The lowest band of a two-dimensional electron in a reversing magnetic field

H = −∂²/∂x² + (−i∂/∂y − A(x))² + V(x) acts in the continuum plane. The field B = A′ is 2 for x < 0, −2 for 0 < x < 2, 2 for 2 < x < 4 and 1 for x > 4, and A(0) = 0. V is −0.5 for 0 < x < 2, and otherwise 0. Enclose E, the bottom of the spectrum.

Bounds are rounded outwards (lower ones down, upper ones up), and the least values of G and the parabolas' minima are rounded down. Gaps come from the printed numbers.

Here A = 2x, −2x, 2x − 8 and x − 4 in turn. For ψ = e^(iky)f(x), the potential for f is (A − k)² + V, with lowest level E(k). The commutator of the two velocities gives H ≥ −B + V ≥ −2. Dropping the field altogether gives −0.154.

From above, take f = 4 − x² on −2 < x < 2, and 0 elsewhere.
x | ∫f² | ∫f′² | ∫Af² | ∫A²f²
−2 to 0 | 256/15 | 32/3 | −64/3 | 4096/105
0 to 2 | 256/15 | 32/3 | −64/3 | 4096/105
The best k is ⟨A⟩ ≈ −1.2500, with energy 0.6250 + 2.2857 − 1.5625 − 0.2500 (the last from V), so E ≤ 1.099.

At k = −2.9, for any continuous F, expanding ∫(f′ + Ff)² ≥ 0 bounds E(k) by the least of G = F′ − F² + (A + 2.9)² + V.
x | F | G | least
below 0 | 0.66 + 0.8x | 8.7744 + 10.544x + 3.36x² | 0.502
0 to 0.25 | 0.66 − 4.52x | 2.9544 − 5.6336x − 16.4304x² | 0.519
0.25 to 0.5 | −0.03 − 1.76x | 6.1491 − 11.7056x + 0.9024x² | 0.521
0.5 to 0.75 | −0.87 − 0.08x | 7.0731 − 11.7392x + 3.9936x² | 0.515
0.75 to 1 | −1.5 + 0.76x | 6.42 − 9.32x + 3.4224x² | 0.522
1 to 1.25 | −1.82 + 1.08x | 5.6776 − 7.6688x + 2.8336x² | 0.519
1.25 to 1.5 | −1.87 + 1.12x | 5.5331 − 7.4112x + 2.7456x² | 0.531
1.5 to 1.75 | −1.75 + 1.04x | 5.8875 − 7.96x + 2.9184x² | 0.513
1.75 to 2 | −1.12 + 0.68x | 7.3356 − 10.0768x + 3.5376x² | 0.535
2 to 2.25 | −0.24 + 0.24x | 26.1924 − 20.2848x + 3.9424x² | 0.510
2.25 to 2.5 | −1.41 + 0.76x | 24.7819 − 18.2568x + 3.4224x² | 0.529
2.5 to 2.75 | −1.71 + 0.88x | 23.9659 − 17.3904x + 3.2256x² | 0.526
2.75 to 3 | −1.71 + 0.88x | 23.9659 − 17.3904x + 3.2256x² | 0.535
3 to 3.25 | −0.75 + 0.56x | 26.0075 − 19.56x + 3.6864x² | 0.505
3.25 to 3.5 | 1.98 − 0.28x | 21.8096 − 19.2912x + 3.9216x² | 0.535
3.5 to 3.75 | 8.28 − 2.08x | −44.6284 + 14.0448x − 0.3264x² | 0.530
3.75 to 4 | 19.23 − 5x | −348.7829 + 171.9x − 21x² | 0.529
above 4 | −4.77 + x | −20.5429 + 7.34x | 8.817
So E(−2.9) ≥ 0.502, against an uncertified estimate of 0.904.

Outside −8 ≤ k ≤ 4, |A − k| ≥ 4 for 0 ≤ x ≤ 4. Any zero of A − k then has 2.5 magnetic lengths of uniform field on each side. Cut out with Neumann ends, that oscillator starts above 0.98|B|, and the potential is higher everywhere else, so E(k) ≥ 0.98. In between, E(k) − k² is a minimum of functions linear in k, so it's concave and lies above its chords. Fine step potentials bound E(k) at each node:
k | E(k) ≥ | parabola below E back to the last node (rounded) | its minimum
−8 | 1.999 | – | –
−6.5 | 1.999 | k² + 14.5000k + 53.9990 | 1.436 at −7.25
−5 | 1.999 | k² + 11.5000k + 34.4990 | 1.436 at −5.75
−3.9 | 1.587 | k² + 8.5255k + 19.6263 | 1.455 at −4.26
−3.3 | 1.007 | k² + 6.2333k + 10.6870 | 1.007 at −3.3
−2.7 | 0.919 | k² + 5.8533k + 9.4330 | 0.867 at −2.93
−2 | 1.073 | k² + 4.9200k + 6.9130 | 0.861 at −2.46
−1.3 | 0.919 | k² + 3.0800k + 3.2330 | 0.861 at −1.54
−0.5 | 1.139 | k² + 2.0750k + 1.9265 | 0.850 at −1.04
0.3 | 1.235 | k² + 0.3200k + 1.0490 | 1.023 at −0.16
1 | 1.057 | k² − 1.5543k + 1.6113 | 1.007 at 0.78
1.8 | 1.004 | k² − 2.8663k + 2.9233 | 0.869 at 1.43
2.5 | 1.000 | k² − 4.3057k + 5.5143 | 0.879 at 2.15
3.3 | 0.999 | k² − 5.8013k + 9.2531 | 0.839 at 2.90
4 | 0.999 | k² − 7.3000k + 14.1990 | 0.876 at 3.65
The weakest stretch, 2.5 to 3.3, gives E ≥ 0.839.

Finite elements at k = −2.881 give E ≤ 0.90386. Adding nodes where the bound is weakest, with each E(k) bounded to five places:
nodes | weakest k | lower | gap/max abs(B) | seconds
2 | −1.96 | −35 | 18 | 0.9
4 | −4.92 | −7.5 | 4.2 | 2
7 | −3.35 | −0.8 | 0.85 | 2
11 | 0.28 | 0.53 | 0.19 | 3
16 | −1.04 | 0.850 | 0.027 | 5
22 | 2.15 | 0.879 | 0.012 | 7
29 | −2.87 | 0.90360 | 1.3e-4 | 9
With 29 nodes, the parabolas stay above the unrounded upper bound outside [−3, −2.84] and [−1.14, −1.1], so any minimizing k lies there.

At k = −2.881, ⟨x⟩ ≈ 1.86, ⟨(A − k)²⟩ ≈ 0.619 and E″ ≈ 1.0, and the regions hold 0.0035, 0.5854, 0.4107 and 4.0e-4 of the state (uncertified). The band dips at least 0.096 below the bulk Landau level 1.